Building a superpotential for a three-quarter-power potential for bottomonium, one function at a time

In the continuum in three dimensions, H = −0.2∇² + V(r), in GeV and GeV⁻¹, for two quarks of mass 5, with V(r) = −0.6/r^(3/4) + 0.3r^(3/4). Bound the lowest level E with ℓ = 2 and with ℓ = 4 by factorizing H. Errors are relative to the kinetic energy.

Bounds are rounded outwards (lower ones down, upper ones up). Errors come from the printed numbers, unless stated otherwise.

For ℓ = 2 and any φ(r), let A = d/dr − 3/r + φ. On reduced radial functions H = 0.2A†A + L, where L = V + 0.2(φ′ + 6φ/r − φ²), so E ≥ inf L (Barta), as A†A ≥ 0. If the solution of Au = 0 has a finite norm and energy, it gives the upper bound ⟨L⟩. Maximizing inf L is a convex problem. Of 30 candidate terms, each step adds the one that does best and can be rounded and proved in interval arithmetic, with near ties going to the shorter formula. A few of the others, picked by rank, are compared with it, using unrounded and uncertified optima. The tables give each step's bounds, L at a few radii, and the time to round and prove the lower bound. Errors are measured from the middle of the node count's interval.

1. Alone, r^(1/4) leaves an error of 8.2%. Using a constant instead would make it 2.0 times as large, and using 1/(10 + r) instead would make it 2.8 times as large. With φ = r^(1/4), L = 0.65/r^(3/4) − 0.2√r + 0.3r^(3/4) ≥ 0.604, tightest at r ≈ 2.3. Here u = r³ exp(−0.8r^(5/4)).
2. Adding r/(100 + r²) removes 97% of the error. That gain would be 99.7% as large with r e^(−0.01r²), 3.0% with 1/(5 + r) and under 1% with 1/r. With φ = 0.635r^(1/4) + 21.21r/(100 + r²), L = 0.19375/r^(3/4) − 0.080645√r + 0.3r^(3/4) + 29.694/(100 + r²) − 5.38734r^(5/4)/(100 + r²) − 98.45682r²/(100 + r²)² ≥ 0.63155, tightest at r ≈ 1.9 and 3.6. Here u = r³ (100 + r²)^(−10.605) exp(−0.508r^(5/4)).
3. Adding r/(4 + r²) removes 58% of the error. That gain would be 80% as large with r e^(−2r), 4.9% with 1/(2 + r) and under 1% with 1/r. With φ = 0.534r^(1/4) + 23.5r/(100 + r²) + 0.2876r/(4 + r²), L = 0.0675/r^(3/4) − 0.0570312√r + 0.3r^(3/4) + 0.40264/(4 + r²) − 0.06143136r^(5/4)/(4 + r²) + 32.9/(100 + r²) − 5.0196r^(5/4)/(100 + r²) − 0.131582752r²/(4 + r²)² − 2.70344r²/((100 + r²)(4 + r²)) − 119.85r²/(100 + r²)² ≥ 0.63204, tightest at r ≈ 1.6 and 3.0.
4. Adding r e^(−0.01r²) removes 78% of the error. That gain would be 73% as large with r/√(100 + r²). With φ = 0.526r^(1/4) + 51.3r/(100 + r²) + 0.3193r/(4 + r²) − 0.27704r e^(−0.01r²), φ′ = 0.1315/r^(3/4) − 51.3(10 + r)(r − 10)/(100 + r²)² − 0.3193(2 + r)(r − 2)/(4 + r²)² + 0.0055408(r² − 50)e^(−0.01r²) and L ≥ 0.632318, tightest at r ≈ 0.91, 2.0 and 3.4.

A validated node count gives 0.632397419 < E < 0.632397420, with a kinetic energy near 0.345.
step | lower | error | upper | error | L(0.9) | L(1.8) | L(2.5) | L(3.4) | L(5) | time
1 | 0.604 | 8.2% | 0.6357 | 0.96% | 0.791 | 0.616 | 0.607 | 0.642 | 0.750 | 10 ms
2 | 0.63155 | 0.25% | 0.6324055 | 0.0023% | 0.6502 | 0.63158 | 0.63196 | 0.63160 | 0.63851 | 60 ms
3 | 0.63204 | 0.10% | 0.6324048 | 0.0021% | 0.63270 | 0.63207 | 0.63211 | 0.63217 | 0.6425 | 0.1 s
4 | 0.632318 | 0.023% | 0.63239766 | 0.000070% | 0.632320 | 0.632332 | 0.632357 | 0.632323 | 0.63446 | 0.2 s

Refitting without one term multiplies the final unrounded error by ∞ (r^(1/4)), 8.0 (r/(100 + r²)), 11 (r/(4 + r²)) and 4.6 (r e^(−0.01r²)). At step 4 the dual optimum (uncertified), the lowest-energy distribution that these terms can't rule out, puts probabilities 0.0324, 0.5425, 0.4248 and 0.0003 at r ≈ 0.907, 1.98, 3.45 and 12.5. Its ⟨r⟩ ≈ 2.57 and ⟨V⟩ ≈ 0.287 compare with the true 2.57 and 0.287.

For ℓ = 4, L = V + 0.2(φ′ + 10φ/r − φ²).

1. Alone, r^(1/4) leaves an error of 5.9%. Using a constant instead would make it 1.8 times as large, and using 1/(10 + r) instead would make it 2.7 times as large. With φ = r^(1/4), L = 1.45/r^(3/4) − 0.2√r + 0.3r^(3/4) ≥ 0.959, tightest at r ≈ 3.7. Here u = r⁵ exp(−0.8r^(5/4)).
2. Adding r/√(100 + r²) removes 98% of the error. That gain would be 97% as large with r/(4 + r²). With φ = 0.51r^(1/4) + 1.919r/√(100 + r²), L = 0.4455/r^(3/4) − 0.05202√r + 0.3r^(3/4) + 4.2218/√(100 + r²) − 0.391476r^(5/4)/√(100 + r²) − 0.7365122r²/(100 + r²) − 0.3838r²/(100 + r²)^(3/2) ≥ 0.98161, tightest at r ≈ 3.2 and 5.3. Here u = r⁵ exp(−0.408r^(5/4) − 1.919√(100 + r²)).
3. Adding r/√(4 + r²) removes 64% of the error. That gain would be 98% as large with r e^(−0.5r). With φ = 0.36r^(1/4) + 1.964r/√(100 + r²) + 0.216r/√(4 + r²), φ′ = 0.09/r^(3/4) + 196.4/(100 + r²)^(3/2) + 0.864/(4 + r²)^(3/2) and L ≥ 0.98196, tightest at r ≈ 2.7 and 4.5.

A validated node count gives 0.98215938 < E < 0.98215939, with a kinetic energy near 0.392.
step | lower | error | upper | error | L(2) | L(2.9) | L(3.8) | L(4.8) | L(7) | time
1 | 0.959 | 5.9% | 0.9849 | 0.70% | 1.084 | 0.979 | 0.959 | 0.982 | 1.099 | 10 ms
2 | 0.98161 | 0.14% | 0.9821648 | 0.0014% | 0.98877 | 0.98176 | 0.98182 | 0.98174 | 0.98510 | 80 ms
3 | 0.98196 | 0.051% | 0.9821609 | 0.00039% | 0.98253 | 0.98200 | 0.98205 | 0.98200 | 0.98938 | 0.1 s

At step 3 the dual optimum (uncertified), the lowest-energy distribution that these terms can't rule out, puts probabilities 0.36 and 0.64 at r ≈ 2.67 and 4.50. Its ⟨r⟩ ≈ 3.84 and ⟨V⟩ ≈ 0.591 compare with the true 3.84 and 0.590.

These factorizations alone put the excitation energy between 0.34956 and 0.34985.